Certified bond orders and charges of a seven-site cluster with 12 bonds in the Hubbard model

The seven sites have one orbital each, and the 12 bonds are 1–2–…–7, 1–3, 1–7, 2–7, 3–7, 4–7 and 5–7. The Hamiltonian is H = −Σ tᵢⱼhᵢⱼ + U Σ nᵢ↑nᵢ↓, where hᵢⱼ = Σσ (c†ᵢσ cⱼσ + h.c.) hops along a bond. The hopping tᵢⱼ is 0.5 on 3–4, and 1 on the other bonds, with U = 3.

Consider the lowest state of this finite lattice model with six electrons and total spin S = Sᶻ = 0, or the equal mixture if there are several. We bound its expectation values of 12 local operators X, such as h₁₂, n₄, n₁↑n₁↓ and S₁·S₂. A bond's order is ⟨hᵢⱼ⟩/2.

Bounds are rounded outwards (lower ones down, upper ones up, after a tiny safety margin that can shift even round values). Ratios and percentages come from the printed numbers.

The one-electron levels are −3.582, −1.557, −0.071, 1 (twice), 1.388 and 1.821, so six free electrons close a shell below a gap of 1.071. A Lanczos vector of spin 0 over 1225 determinants shows that the lowest singlet has ⟨H⟩ ≤ −7.1142, against −6.4579 for the best determinant found, a correlation energy of 0.6563. So that singlet's ⟨X⟩ lies between the least and greatest values over all moments that obey its ceiling on ⟨H⟩, make ⟨A†B⟩ a positive semidefinite matrix, and have ⟨A†Z⟩ = 0 for Z = Σnᵢ − 6 and the total Sᶻ and S⁺. They are also invariant under spin rotations and the symmetry (1↔2). A and B run over 1, cᵢσ, nᵢ, nᵢ↑nᵢ↓, cᵢ↑cᵢ↓ and the spins Sᵢ and the families below, together with adjoints, spin-rotated images and i ↔ j.

level | added | moments | ⟨H⟩ ≥ | room under the ceiling | room/correlation energy | seconds for all X
1 | nᵢ↓cᵢ↑ on the 7 sites | 170 | −7.8289 | 0.7147 | 109% | 1.1
2 | Sᶻᵢcⱼ↑ + S⁻ᵢcⱼ↓ on the 12 bonds; Sᶻᵢcₖ↑ + S⁻ᵢcₖ↓ on the 9 pairs i, k two bonds apart | 755 | −7.2189 | 0.1047 | 16% | 14
3 | c†ⱼ↓cᵢ↑cᵢ↓ on the 12 bonds; nᵢcⱼ↑ on the 12 bonds; c†ᵢσ cⱼσ′ and cᵢσ cⱼσ′ on the 12 bonds | 1955 | −7.1533 | 0.0391 | 6.0% | 130
4 | stationarity conditions, ⟨[H, A†B]⟩ = 0, true of any eigenstate, for A and B of the form cᵢ↑ or nᵢ↓cᵢ↑ | 1955 | −7.1499 | 0.0357 | 5.4% | 160

Each end of each interval on ⟨X⟩ has its own verified certificate.

X | free electrons | level 1 | level 2 | level 3 | level 4 | symmetry-averaged trial state
h₁₂ | 1.247 | [−0.34, 1.82] | [0.62, 1.58] | [1.008, 1.507] | [1.063, 1.414] | 1.375
h₁₃ | 1.015 | [0.01, 1.37] | [0.29, 0.95] | [0.371, 0.763] | [0.436, 0.710] | 0.536
h₁₇ | 0.698 | [−0.10, 1.20] | [0.37, 0.93] | [0.507, 0.844] | [0.597, 0.758] | 0.690
h₃₄ | 0.616 | [−0.86, 1.55] | [0.37, 1.26] | [0.653, 1.153] | [0.734, 1.025] | 0.942
h₃₇ | 0.715 | [−0.43, 1.49] | [0.14, 1.02] | [0.309, 0.849] | [0.425, 0.737] | 0.577
h₁₂ − h₁₃ | 0.232 | [−1.42, 1.61] | [−0.24, 1.20] | [0.310, 1.078] | [0.385, 0.968] | 0.839
n₄ | 1.385 | [0.33, 1.48] | [0.79, 1.23] | [0.878, 1.146] | [0.954, 1.068] | 1.013
n₇ | 0.658 | [0.27, 1.23] | [0.53, 0.90] | [0.604, 0.821] | [0.684, 0.749] | 0.707
n₁↑n₁↓ | 0.097 | [0.00, 0.21] | [0.031, 0.121] | [0.0468, 0.1017] | [0.0660, 0.0850] | 0.0737
n₄↑n₄↓ | 0.480 | [−0.01, 0.50] | [0.04, 0.30] | [0.077, 0.240] | [0.113, 0.186] | 0.154
S₁·S₂ | −0.146 | [−0.72, 0.72] | [−0.47, −0.04] | [−0.407, −0.197] | [−0.362, −0.212] | −0.326
S₁·S₃ | −0.097 | [−0.71, 0.71] | [−0.20, 0.04] | [−0.104, 0.010] | [−0.093, 0.003] | −0.023

Level 3 proves that ⟨h₁₂⟩ > ⟨h₁₃⟩ and that the interaction lowers ⟨S₁·S₂⟩. Level 4 proves that the interaction lowers ⟨n₁↑n₁↓⟩. Subtracting level 4's intervals of h₁₂ and h₁₃ would give [0.353, 0.978], 1.07 times as wide as bounding the difference itself. Stationarity narrows the intervals by 16% for S₁·S₃ up to 70% for n₇.

A worse trial state raises the ceiling. At level 3 the interval for h₁₃ then grows like this:

ceiling raised by | room | interval | width/√room
0 | 0.0391 | [0.371, 0.763] | 2.0
0.04 | 0.0791 | [0.301, 0.857] | 2.0
0.1 | 0.1391 | [0.227, 0.962] | 2.0
0.6 | 0.6391 | [−0.100, 1.294] | 1.7

From the first row to the third, the width goes as the room to the power 0.50, near the ½ expected if the least energy at fixed ⟨X⟩ is quadratic in ⟨X⟩.